Two bosons and an impurity in a one-dimensional trap

Two identical bosons A of mass 3 and an atom B of mass 1 move on a continuous line, each in a harmonic trap with ħ = ω = 1. Pairs repel by gδ(x − x′), with g(AA) = 10 and g(AB) = 3. E is the third level of odd parity of the internal motion, without the centre of mass's ½.

Bounds are rounded outwards (lower ones down, upper ones up). Gaps come from the printed numbers.

In mass-scaled coordinates this is a plane oscillator, where a pair of reduced mass μ makes a δ line of strength γ = g√μ: 10√(3/2) = 12.247 for AA and 3√(3/4) = 2.5981 for AB. Each ordering fills a wedge of angle φ, with cos²φ = (3/2) × (3/4)/3² = 1/8 (69.295°) for AAB and cos²φ = (3/4) × (3/4)/1² = 9/16 (41.410°) for ABA. Free levels are 2, 4, 4, 6, 6, 6, 8, 8, …, and hard cores on all three pairs give 1 + 360°/69.295° in AAB, so 4 ≤ E ≤ 6.196.

In the free states with (3, 0) and (1, 2) quanta along and across AA, √π V = 12.247 × [[1, 0], [0, 1/2]] + 2 × 2.5981 × [[0.1455, −0.1302], [−0.1302, 0.4521]] ≈ [[13.003, −0.677], [−0.677, 8.473]], with eigenvalues 8.374 and 13.102, so first order estimates 4 + 13.102/√π = 11.392, beyond even the hard-core value.

Weinstein weakens each line by letting it act on only n Hermite modes. With G their free resolvent, each negative eigenvalue of 1/γ + G(ε) is a level lifted above ε. Take ε = 4.9 and the mode x exp(−x²/2), which leaves 3.4 for the motion across. On one line G = Γ(−1.45)/2Γ(−0.95) = −0.0604. Between lines whose directions differ by θ, √π G = Σⱼ C(2j, j) 4⁻ʲ cos²ʲ⁻¹θ (cos²θ − 2j sin²θ)/(2j + 2 − ε):
AA and AB, θ = 69.295°: √(1/8) × [−1/2.9 + (13/16)/0.9 − (81/512)/1.1 − (205/8192)/3.1 − 0.00367/5.1 + …], so the whole series gives G = 0.0808
AB and the other AB, θ = 180° − 41.410°: −√(9/16) × [−1/2.9 + (5/32)/0.9 − (513/2048)/1.1 − 0.204/3.1 − 0.143/5.1 + …], so G = 0.2198.
On AA and the normalized sum of the AB modes (whose coupling to AA gains √2), 1/γ + G = [[0.0816 − 0.0604, 0.1143], [0.1143, 0.3849 − 0.0604 + 0.2198]], with eigenvalues −0.0027 and 0.568. Of three free levels under 4.9, two can stay, so E ≥ 4.9. At 4.95, [[0.052, 0.101], [0.101, 0.582]] lifts zero of three, too few.

Rayleigh–Ritz with polynomials in each wedge's polar coordinates gives upper bounds. Gaps are relative to the shift from 4, about 1.67.
n | trial functions | lower | upper | gap | time
1 | hard cores | 4.90 | 6.20 | 78% | 70 ms
2 | hard cores | 5.63 | 6.20 | 34% | 90 ms
4 | 40 | 5.6732 | 5.6752 | 0.12% | 0.10 s
8 | 84 | 5.6733099 | 5.6733130 | 0.00019% | 0.13 s
16 | 180 | 5.67331184 | 5.67331200 | 9.6×10⁻⁶% | 0.26 s
So 5.67331184 ≤ E ≤ 5.67331200. Eight modes give 4.612 without AA (whose trial ⟨V⟩ is 0.142) and 4.910 without AB (whose trial ⟨V⟩ is 0.300).

The same methods enclose the other low levels of this symmetry.
level | free | bounds (lower at n = 8) | all cores hard
lowest | 2 | [3.269718, 3.269785] | 1 + 180°/69.295° ≈ 3.598 in AAB
second | 4 | [5.22050, 5.22077] | 3 + 180°/69.295° ≈ 5.598 in AAB
fourth | 6 | [7.18112, 7.18181] | 5 + 180°/69.295° ≈ 7.598 in AAB
fifth | 6 | [7.604692, 7.604706] | 3 + 360°/69.295° ≈ 8.195 in AAB
sixth | 6 | [7.817850, 7.817861] | 1 + 540°/69.295° ≈ 8.793 in AAB

Scaling all couplings:
g(AA), g(AB) | lower at n = 16 | upper
1, 0.3 | 4.5199686 | 4.5199691
5, 1.5 | 5.3189300 | 5.3189301
20, 6 | 5.9181298 | 5.9181300
100, 30 | 6.1391426 | 6.1391428